Where Temple's bound loses for ¹A₁, ³A₁ and ³B₂ in LiHeH₂⁵⁺ (square, R = 1.25 bohr)

Two electrons move in the continuum around fixed nuclei: Li, H(1), He and H(2) go round a square of side R, where R = 1.25. In atomic units Ĥ = h₁ + h₂ + 1/r₁₂, with h = −∇²/2 − 3/r_Li − 1/r_H(1) − 2/r_He − 1/r_H(2). Energies omit the nuclear repulsion, 2·2/1.25 + 2·3/1.25 + 1/1.7678 + 6/1.7678 ≈ 11.960. The point group is C2v, with Li at (0, 0, 0.76), H(1) at (0, 0.88, −0.13), He at (0, 0, −1.01) and H(2) at (0, −0.88, −0.13). In each of the sectors ¹A₁ (totally symmetric), ³A₁ and ³B₂ (transforming like y), the levels are E₀ ≤ E₁ ≤ …, with each multiplet counted once. How is a trial function's residual spread over kinetic energy, and what does weighting it gain?

Bounds are rounded outwards (lower ones and ρ down, upper ones up), and gaps and percentages come from the printed numbers. Gaps, w and w·m are rounded up, and shares of ‖r‖² down.

Certified lower bounds on the levels of h include −7.316 (1a₁), −5.420 (2a₁), −4.117 (1b₂), −3.540 (3a₁), −2.955 (4a₁) and −2.683 (2b₂). Their sums bound the levels of Ĥ, as the repulsion is positive. Bazley's projection, 1/r₁₂ ≥ (Q r₁₂ Q)⁻¹ with Q spanned by the pairs of 39 orbitals, restores part of it:

sector | some low configurations without repulsion | Bazley's E₀ ≥ | Bazley's E₁ ≥
¹A₁ | (1a₁)² −14.632, 1a₁ 2a₁ −12.736, 1a₁ 3a₁ −10.856 | −13.147 | −11.899
³A₁ | 1a₁ 2a₁ −12.736, 1a₁ 3a₁ −10.856, 1a₁ 4a₁ −10.271 | −12.082 | −10.150
³B₂ | 1a₁ 1b₂ −11.433, 1a₁ 2b₂ −9.999, 2a₁ 1b₂ −9.537 | −10.704 | −9.379

For a normalized ψ of K symmetrized correlated Gaussians, λ = ⟨Ĥ⟩ is an upper bound and r = (Ĥ − λ)ψ is the residual. If λ < ρ ≤ E₁, then (Ĥ − E₀)(Ĥ − ρ) ≥ 0, which gives Temple's E₀ ≥ λ − ‖r‖²/(ρ − λ). Even with half its kinetic energy, h is certified to stay above −13.1. So with T the electrons' kinetic energy and any s > 0, Ĥ + c ≥ (T + s)/2 for c = 26.2 + s/2. Dividing the product by Ĥ + c discounts the residual's short wavelengths, and gives the weighted bound E₀ ≥ λ − μ(ρ + c)/(ρ − λ) for a certified μ ≥ 2⟨r|(T + s)⁻¹|r⟩. Both norms are rounded up far enough to cover the rounding of λ.

Both norms come from m(t) = ⟨r|exp(−tT)|r⟩, in which kinetic energies above about 1/t are damped: ‖r‖² = m(0), and μ must be at least 2∫exp(−st)m(t)dt over t > 0. That integrand is convex, so trapezoids overestimate it, and any μ ≥ Σ w·m will do. The weight w is exp(−st) times the lengths of the intervals beside t, with 2/s for the unbounded one. Each sector's first table has m for several bases, and that sum for the largest, all rounded up. Its second compares some smaller bases' gaps with their error, estimated by the height δ of their λ above the best one.

¹A₁ has ρ = −11.899, s = 5 and c = 28.7:

t | m, K = 16 | m, K = 64 | m, K = 256 | w | w·m
0 | 10.5 | 1.87 | 0.340 | 1.00×10⁻⁶ | 3.40×10⁻⁷
1×10⁻⁶ | not computed | not computed | 0.0207 | 5.00×10⁻⁶ | 1.04×10⁻⁷
5×10⁻⁶ | not computed | not computed | 0.00687 | 1.90×10⁻⁵ | 1.31×10⁻⁷
2×10⁻⁵ | not computed | 0.267 | 0.00281 | 9.50×10⁻⁵ | 2.67×10⁻⁷
0.0001 | 3.79 | 0.106 | 0.000962 | 0.000480 | 4.62×10⁻⁷
0.0005 | 1.33 | 0.0315 | 0.000316 | 0.00190 | 6.01×10⁻⁷
0.002 | 0.527 | 0.00997 | 0.000121 | 0.00941 | 1.14×10⁻⁶
0.01 | 0.149 | 0.00259 | 3.32×10⁻⁵ | 0.0457 | 1.52×10⁻⁶
0.05 | 0.0295 | 0.000529 | 5.46×10⁻⁶ | 0.148 | 8.09×10⁻⁷
0.2 | 0.00411 | 7.19×10⁻⁵ | 5.43×10⁻⁷ | 0.203 | 1.11×10⁻⁷

The sum is at most 5.49×10⁻⁶. With μ = 5.49×10⁻⁶ and λ = −13.0378060 the gap is 5.49×10⁻⁶·16.801/1.1388060 ≤ 0.0000810, against Temple's 0.340/1.1388060 ≤ 0.299. So E₀ ∈ [−13.0378870, −13.0378060].

K | λ | δ | ‖r‖² | μ | Temple gap/δ | weighted gap/δ
4 | −12.905 | 0.133 | 23.7 | 0.188 | 177 | 24
8 | −12.993 | 0.0448 | 16.0 | 0.0870 | 326 | 30
16 | −13.027 | 0.0108 | 10.5 | 0.0224 | 862 | 31
32 | −13.0361 | 0.00171 | 5.38 | 0.00410 | 2767 | 35
64 | −13.03762 | 0.000186 | 1.87 | 0.000479 | 8830 | 38

³A₁ has ρ = −10.15, s = 5 and c = 28.7:

t | m, K = 16 | m, K = 64 | m, K = 256 | w | w·m
0 | 8.62 | 1.67 | 0.345 | 1.00×10⁻⁶ | 3.45×10⁻⁷
1×10⁻⁶ | not computed | not computed | 0.0292 | 5.00×10⁻⁶ | 1.46×10⁻⁷
5×10⁻⁶ | not computed | not computed | 0.0100 | 1.90×10⁻⁵ | 1.90×10⁻⁷
2×10⁻⁵ | not computed | 0.243 | 0.00347 | 9.50×10⁻⁵ | 3.30×10⁻⁷
0.0001 | 3.18 | 0.0920 | 0.00105 | 0.000480 | 5.04×10⁻⁷
0.0005 | 1.18 | 0.0291 | 0.000337 | 0.00190 | 6.41×10⁻⁷
0.002 | 0.444 | 0.00985 | 0.000136 | 0.00941 | 1.28×10⁻⁶
0.01 | 0.120 | 0.00255 | 3.89×10⁻⁵ | 0.0457 | 1.78×10⁻⁶
0.05 | 0.0211 | 0.000524 | 6.28×10⁻⁶ | 0.148 | 9.30×10⁻⁷
0.2 | 0.00263 | 7.57×10⁻⁵ | 6.65×10⁻⁷ | 0.203 | 1.35×10⁻⁷

The sum is at most 6.29×10⁻⁶. With μ = 6.29×10⁻⁶ and λ = −12.0713576 the gap is 6.29×10⁻⁶·18.55/1.9213576 ≤ 0.0000608, against Temple's 0.345/1.9213576 ≤ 0.180. So E₀ ∈ [−12.0714184, −12.0713576].

K | λ | δ | ‖r‖² | μ | Temple gap/δ | weighted gap/δ
2 | −11.664 | 0.407 | 28.2 | 0.580 | 46 | 17
4 | −11.953 | 0.118 | 21.0 | 0.195 | 99 | 17
8 | −12.035 | 0.0364 | 13.8 | 0.0652 | 201 | 18
32 | −12.0695 | 0.00186 | 4.41 | 0.00402 | 1235 | 21
64 | −12.07117 | 0.000188 | 1.67 | 0.000459 | 4624 | 24

³B₂ has ρ = −9.379, s = 5 and c = 28.7:

t | m, K = 16 | m, K = 64 | m, K = 256 | w | w·m
0 | 5.92 | 1.52 | 0.256 | 5.00×10⁻⁶ | 1.28×10⁻⁶
5×10⁻⁶ | not computed | not computed | 0.0112 | 2.00×10⁻⁵ | 2.24×10⁻⁷
2×10⁻⁵ | not computed | 0.204 | 0.00398 | 9.50×10⁻⁵ | 3.79×10⁻⁷
0.0001 | 1.79 | 0.0850 | 0.00127 | 0.000480 | 6.10×10⁻⁷
0.0005 | 0.651 | 0.0300 | 0.000471 | 0.00190 | 8.95×10⁻⁷
0.002 | 0.334 | 0.0106 | 0.000207 | 0.00941 | 1.95×10⁻⁶
0.01 | 0.118 | 0.00323 | 7.35×10⁻⁵ | 0.0457 | 3.36×10⁻⁶
0.05 | 0.0287 | 0.000715 | 1.47×10⁻⁵ | 0.148 | 2.18×10⁻⁶
0.2 | 0.00442 | 9.30×10⁻⁵ | 1.57×10⁻⁶ | 0.203 | 3.19×10⁻⁷

The sum is at most 1.12×10⁻⁵. With μ = 1.12×10⁻⁵ and λ = −10.677755 the gap is 1.12×10⁻⁵·19.321/1.298755 ≤ 0.000167, against Temple's 0.256/1.298755 ≤ 0.198. So E₀ ∈ [−10.677922, −10.677755].

K | λ | δ | ‖r‖² | μ | Temple gap/δ | weighted gap/δ
1 | −9.887 | 0.791 | 22.1 | 1.07 | 55 | 51
2 | −10.433 | 0.245 | 22.9 | 0.393 | 89 | 29
4 | −10.581 | 0.0968 | 16.5 | 0.140 | 142 | 23
8 | −10.643 | 0.0348 | 10.5 | 0.0557 | 239 | 24
32 | −10.6761 | 0.00166 | 3.38 | 0.00355 | 1570 | 32

At most 2.72 m(t) of ‖r‖² can lie at kinetic energies T < 1/t, so the rest lies higher. That share is shown for the largest basis, using a lower bound on its ‖r‖². The table also gives the factors by which the error and the two norms fall as K grows, and the enclosure's width relative to the ionization energy (the ion's ground energy, from a separate trial function, less this level's upper bound: −7.313 + 13.037 = 5.724 for ¹A₁, −7.313 + 12.071 = 4.758 for ³A₁, −7.313 + 10.677 = 3.364 for ³B₂).

sector | share of ‖r‖² | K | δ falls by | μ by | ‖r‖² by | width | seconds for the largest basis
¹A₁ | 1 − 2.72·0.0207/0.339 ≥ 83% at T > 1000000 | 16 → 64 | 58 | 47 | 5.6 | 0.0014% | 82
³A₁ | 1 − 2.72·0.0292/0.344 ≥ 76% at T > 1000000 | 8 → 64 | 194 | 142 | 8.3 | 0.0013% | 85
³B₂ | 1 − 2.72·0.0112/0.255 ≥ 88% at T > 200000 | 4 → 32 | 58 | 39 | 4.9 | 0.0050% | 70